Exactly solvable pieces for the spin-1/2 Heisenberg model on the bilayer star lattice, J = (1, 1/3, −1/4)

Spins 1/2 sit on the infinite bilayer star lattice. Its 2D cell has twelve sites (A1 to A12), and A5(0,−1) is A5 shifted by (0,−1) cells. Each cell's 24 bonds form three symmetry classes:
class 1, J₁ = 1: A1–A3, A1–A12, A2–A7, A2–A9, A3–A12, A4–A5, A4–A8, A5–A8, A6–A10, A6–A11, A7–A9, A10–A11 (in a layer, making triangles)
class 2, J₂ = 1/3: A1–A5(0,−1), A2–A6(0,−1), A3–A4, A7–A11(−1,0), A8–A12(1,0), A9–A10 (in a layer, making dimers)
class 3, J₃ = −1/4: A1–A2, A3–A9, A4–A10, A5–A6, A7–A12, A8–A11 (rungs, making dimers)
H = Σ J Sᵢ·Sⱼ counts each bond once, with ħ = 1. Bound the ground-state energy per site, e.

Decimal bounds are rounded outwards (lower ones down, upper ones up). Gaps and percentages come from the printed numbers.

Let cₖ be the mean of ⟨S·S⟩ over class k. The classes have 1, 1/2 and 1/2 bonds per site, so e = c₁ + (1/6)c₂ − (1/8)c₃. An operator inequality on a small piece, averaged over its symmetry copies, constrains c₁, c₂ and c₃ in any state. Minimizing e under such constraints gives a lower bound. A piece's sites are numbered as listed, and a sum of spins shares its letter with its quantum number.

Single bonds allow −3/4 ≤ c₁, c₂, c₃ ≤ 1/4, so e ≥ −29/32, with the optimum c = (−3/4, −3/4, 1/4).

Stars.
(a) On the two-arm star {A1, A3, A12}, K = S₂+S₃ and T = S₁+K give S₁·K = (1/2)T(T+1) − (1/2)K(K+1) − 3/8, with minimum −1 at (K, T) = (1, 1/2) (next 0 at (0, 1/2), then 1/2 at (1, 3/2)). Its two bonds of class 1 give 2c₁ ≥ −1, which the last optimum's −3/2 violates.
(b) On the three-arm star {A1, A3, A12, A5(0,−1)}, K = S₂+S₃+S₄ and T = S₁+K give S₁·K = (1/2)T(T+1) − (1/2)K(K+1) − 3/8, with minimum −5/4 at (K, T) = (3/2, 1) (next −3/4 at (1/2, 0), then 1/4 at (1/2, 1)). Its bonds 1–2, 1–3 (class 1) and 1–4 (class 2) give 2c₁ + c₂ ≥ −5/4, which the last optimum's −9/4 violates.
By c₃ ≤ 1/4, (a) and (b), e = (1/8)(−c₃) + (1/3)(2c₁) + (1/6)(2c₁ + c₂) ≥ −1/32 − 1/3 − 5/24 = −55/96, now at c = (−1/2, −1/4, 1/4).

Simplices.
(c) On the triangle {A1, A3, A12}, T = S₁+S₂+S₃ gives S₁·S₂ + S₁·S₃ + S₂·S₃ = (1/2)T(T+1) − 9/8, with minimum −3/4 at T = 1/2 (next 3/4 at 3/2). Its three bonds of class 1 give 3c₁ ≥ −3/4, which the last optimum's −3/2 violates.
By c₃ ≤ 1/4, (b) and (c), e = (1/8)(−c₃) + (1/6)(2c₁ + c₂) + (2/9)(3c₁) ≥ −1/32 − 5/24 − 1/6 = −13/32, now at c = (−1/4, −3/4, 1/4).

Complete multipartite pieces gain nothing, as c = (−1/4, −3/4, 1/4) still satisfies both inequalities kept for these pieces: 2c₁ + 2c₃ ≥ −2, from equal weights on the square {A1, A7, A2, A12} (opposite corners first); and 2c₂ + 2c₃ ≥ −2, from equal weights on the square {A1, A6(0,−1), A2, A5(0,−1)} (opposite corners first).

Pieces with weighted inner bonds.
(d) On the tailed triangle {A1, A5(0,−1), A3, A12}, K = S₃+S₄, L = S₂+K and T = S₁+L give 2S₁·L + S₃·S₄ = T(T+1) − L(L+1) + (1/2)K(K+1) − 3/2, with minimum −9/4 at (K, L, T) = (0, 1/2, 0) and (1, 3/2, 1) (next −5/4 at (1, 1/2, 0)). Its bonds 1–3, 1–4, 3–4 (class 1) and 1–2 (class 2), counted with their weights, give 5c₁ + 2c₂ ≥ −9/4, which the last optimum's −11/4 violates.
By c₃ ≤ 1/4, (c) and (d), e = (1/8)(−c₃) + (7/36)(3c₁) + (1/12)(5c₁ + 2c₂) ≥ −1/32 − 7/48 − 3/16 = −35/96, now at c = (−1/4, −1/2, 1/4).

Trial states give upper bounds.
Point the spins in a plane, with A1 at 0°, A2 at 0°, A3 at 120°, A4 at 300°, A5 at 180°, A6 at 180°, A7 at 240°, A8 at 60°, A9 at 120°, A10 at 300°, A11 at 60°, A12 at 240° in every cell. Then c₁ = (1/4)cos 120°, c₂ = (1/4)cos 180° and c₃ = (1/4)cos 0°, so e ≤ −19/96 < −0.1979.
Put A4, A5, A6, A7, A10 and A12 down and A1, A2, A3, A8, A9 and A11 up in every cell. Then 8 of 12, 6 of 6 and 0 of 6 bonds are antiparallel, so c = (−1/12, −1/4, 1/4) and e ≤ −5/32 = −0.15625.
On each antiparallel bond of class 1, with i up and j down, now apply exp(−2iθ SˣᵢSʸⱼ), and write s = sin θ, u = cos θ. These gates commute, and a partner of spin S shortens a site's mean spin by u^(2S). Summing 2S over a site's partners gives m = 1 (A1, A2, A3, A4, A5, A6, A9, A10) and 2 (A7, A8, A11, A12). With g = uᵐ⁻¹, a gated bond's ⟨S·S⟩ is multiplied by gᵢgⱼ + s(gᵢ + gⱼ), and any other's by u^(2S) for each partner that its ends don't share:
  c₁ = 1/12 − (1/6)u − (1/6)s − (1/6)su
  c₂ = −(1/6)u² − (1/12)u⁴
  c₃ = (1/6)u² + (1/12)u⁴
At s = 0.6, c ≈ (−0.23, −0.1408, 0.1408) and e ≤ −0.2710.
Or isolate the bonds {A1, A12}, {A2, A7}, {A5, A8} and {A6, A11} and the bonds {A3, A4} and {A9, A10}, repeated in every cell. Rotation-averaged ground states make all other bonds vanish. So e ≤ (−4 × 3/4 − 2 × 1/4)/12 = −7/24 < −0.2916.

Each row keeps the pieces above it, except in the last column. Gaps run from the exact fractions above to the −7/24 of the product of pieces, relative to its magnitude.
pieces added | inequalities kept for these pieces (the strongest for each left side) | e ≥ | gap | e ≥ from these and single bonds
single bonds | 6 | −0.9063 | 211% | −0.9063
stars | 8 | −0.5730 | 96% | −0.5730
simplices | 1 | −0.4063 | 39% | −0.4063
complete multipartite pieces | 2 | −0.4063 | 39% | −0.9063
pieces with weighted inner bonds | 7 | −0.3646 | 25% | −0.5396
The last column also rests on:
  for simplices, e = (1/6)c₂ + (1/8)(−c₃) + (1/3)(3c₁) ≥ −1/8 − 1/32 − 1/4 = −13/32
  for pieces with weighted inner bonds, e = (7/30)(−c₂) + (1/8)(−c₃) + (1/5)(5c₁ + 2c₂) ≥ −7/120 − 1/32 − 9/20 = −259/480
Of the inequalities kept in all rows together, twelve aren't printed above, as no bound in the table needs them.

So −0.3646 ≤ e ≤ −0.2916. The product of pieces, with c = (−1/4, −1/4, 0), leaves slack 1/4 in c₃ ≤ 1/4, 0 in (c) and 1/2 in (d). Multiplied by 1/8, 7/36 and 1/12, that is 43%, 0% and 57% of the gap of 7/96. With e ≤ −7/24, single bonds and the lettered inequalities force −0.250 ≤ c₁ ≤ −0.135; c₂ ≤ −0.062; c₃ ≥ −0.334.

Varying J₂ alone needs no new inequality. The bound is then a broken line:
J₂ | optimal c | e ≥
0 to 4/5 | (−1/4, −1/2, 1/4) | −9/32 − (1/4)J₂
4/5 to 2 | (−3/20, −3/4, 1/4) | −29/160 − (3/8)J₂